A ground-state bootstrap for a spin-½ chain of period two with ZZ, XX and Z terms

Each cell n ∈ ℤ has two spins ½, with Pauli matrices (Xₙ, Yₙ, Zₙ) and (X′ₙ, Y′ₙ, Z′ₙ), and

H = Σₙ [−Z′ₙZₙ₊₁ − XₙX′ₙ + 0.5 (Z′ₙ + Zₙ)].

Without a trial state, bound ⟨Z′ₙZₙ₊₁⟩ and the energy per cell, e, in every translation-invariant ground state.

Bounds are rounded outwards (lower ones down, upper ones up). Widths and percentages come from the printed bounds.

A ground state is stationary and no local operator A can lower its energy, so ⟨[H, A]⟩ = 0 and ⟨A†[H, A]⟩ ≥ 0. For example,

[H, Xₙ] = 2i(0.5Yₙ − Z′ₙ₋₁Yₙ),
[H, Zₙ] = 2i(YₙX′ₙ),
[H, X′ₙ] = 2i(0.5Y′ₙ − Y′ₙZₙ₊₁),
[H, Z′ₙ] = 2i(XₙY′ₙ).

A semidefinite program over locally translation-invariant density matrices on four spins (ordered 1, 1′, 2, …) gives only ⟨Z′ₙZₙ₊₁⟩ ≥ −1. Each line adds one equation, or the real part of one inequality, rescaled and with its strings translated to the origin. It was picked for its gain and brevity, from up to 12 violated ones tried at that step. Its value at the previous optimum and the program's new bound follow. Any last steps that gained almost nothing are left out.
- A = Y₁ + iZ₁X′₁: ⟨Z₁ + Z′₁ − 4X₁X′₁ − 4Z′₁Z₂⟩ ≤ −4 (was 4.00), and now ⟨Z′ₙZₙ₊₁⟩ ≥ −0.084.
- A = X₁Y′₁: ⟨2Z′₁ + X₁X′₁ − Y₁Y′₁ − 2X₁X′₁Z₂ + 2Z′₁Y₂Y′₂⟩ = 0 (was 2.66), and now ⟨Z′ₙZₙ₊₁⟩ ≥ −0.041.
- A = 2X₁ − iY₁ + 2iZ₁Y′₁: ⟨5Z₁ − 8Z′₁ + 2Y₁Y′₁ − 18Z′₁Z₂ − 4X₁X′₁Z₂ − 4Z′₁Y₂Y′₂⟩ ≤ −4 (was 4.44), and now ⟨Z′ₙZₙ₊₁⟩ ≥ 0.214.
- A = 2X′₁X₂ − iX′₁Y₂ − iY′₁X₂: ⟨2Z₁ + 2Z′₁ − X₁X′₁ + 2Z′₁Z₂⟩ ≤ −2 (was 0.16), and now ⟨Z′ₙZₙ₊₁⟩ ≥ 0.240.

Starting afresh from ⟨Z′ₙZₙ₊₁⟩ ≤ 1:
- A = 2X′₁X₂ − iX′₁Y₂ − iY′₁X₂: ⟨2Z₁ + 2Z′₁ − X₁X′₁ + 2Z′₁Z₂⟩ ≤ −2 (was 2.00), and still ⟨Z′ₙZₙ₊₁⟩ ≤ 1.
- A = X₁Y′₁: ⟨2Z′₁ + X₁X′₁ − Y₁Y′₁ − 2X₁X′₁Z₂ + 2Z′₁Y₂Y′₂⟩ = 0 (was −2.00), and now ⟨Z′ₙZₙ₊₁⟩ ≤ 0.914.
- A = 3Z₁ − iY₁X′₁: ⟨Z₁ + Z′₁ − 20X₁X′₁ − 4Z′₁Z₂⟩ ≤ −12 (was −10.11), and now ⟨Z′ₙZₙ₊₁⟩ ≤ 0.902.

Starting afresh from e ≤ 1.482:
- A = Y₁ + 2Y′₁ + 2iX₁Z′₁: ⟨5Z₁ + 8Z′₁ − 18X₁X′₁ + 8Y₁Y′₁ + 8Z₁Z′₁ − 18Z′₁Z₂ − 8Z′₁Z′₂⟩ ≤ −16 (was 44.60), and now e ≤ −0.269.
- A = 2Y₁ − 2iX₁Z′₁ − Y₁Z′₁: ⟨9Z₁ − 16Z′₁ − 16X₁X′₁ − 16Y₁Y′₁ − 4Z₁Z′₁ − 18Z′₁Z₂ + 16Z′₁Z′₂ + 8Z′₁Z₂Z′₂⟩ ≤ −4 (was 37.67), and now e ≤ −0.498.
- A = 2X′₁X₂ − iX′₁Y₂ − iY′₁X₂: ⟨2Z₁ + 2Z′₁ − X₁X′₁ + 2Z′₁Z₂⟩ ≤ −2 (was 2.58), and now e ≤ −0.584.

The state may be averaged over complex conjugation and over the Pauli strings that commute with H, which settles many equations. With the remaining ones that fit the window (for single strings A within it), and the inequalities of all A on k adjacent spins, the bounds are as follows. Where a smaller program happened to certify slightly more, the tables keep its bound. Widths are those of e, relative to the estimate |e| ≈ 2.16648 from the trial state below.

spins | k | equations | ⟨Z′ₙZₙ₊₁⟩ | e | width / |e| | time
3 | 1 | 0 | 0.185 to 1 | −2.197 to 0.251 | 113% | 0.07 s
4 | 2 | 2 | 0.856 to 0.894 | −2.171 to −2.112 | 2.7% | 0.1 s
5 | 3 | 10 | 0.8905 to 0.8919 | −2.1667 to −2.1644 | 0.11% | 0.3 s
6 | 4 | 40 | 0.89128 to 0.89222 (unconverged) | −2.1673 to −2.1658 (unconverged) | 0.069% | 5 s
7 | 4 | 104 | 0.89173 to 0.89179 | −2.16658 to −2.16642 | 0.0074% | 12 s

A matrix-product state of bond dimension 4 has ⟨Z′ₙZₙ₊₁⟩ = 0.89179 and proves e ≤ −2.16648. On seven spins:

conditions | ⟨Z′ₙZₙ₊₁⟩
equations only | −0.854 to 0.89179
equations, k = 1 | 0.214 to 0.89179
equations, k = 2 | 0.872 to 0.89179
equations, k = 3 | 0.89092 to 0.89179
equations, k = 4 | 0.89173 to 0.89179
e ≤ −2.16648 only | 0.8902 to 0.8933
equations, k = 4, e ≤ −2.16648 | 0.89173 to 0.89179

Without a trial state, the best bounds are 0.89173 ≤ ⟨Z′ₙZₙ₊₁⟩ ≤ 0.89179 and −2.16658 ≤ e ≤ −2.16642. They come from the first table's row for seven spins. The programs' certificates are not printed.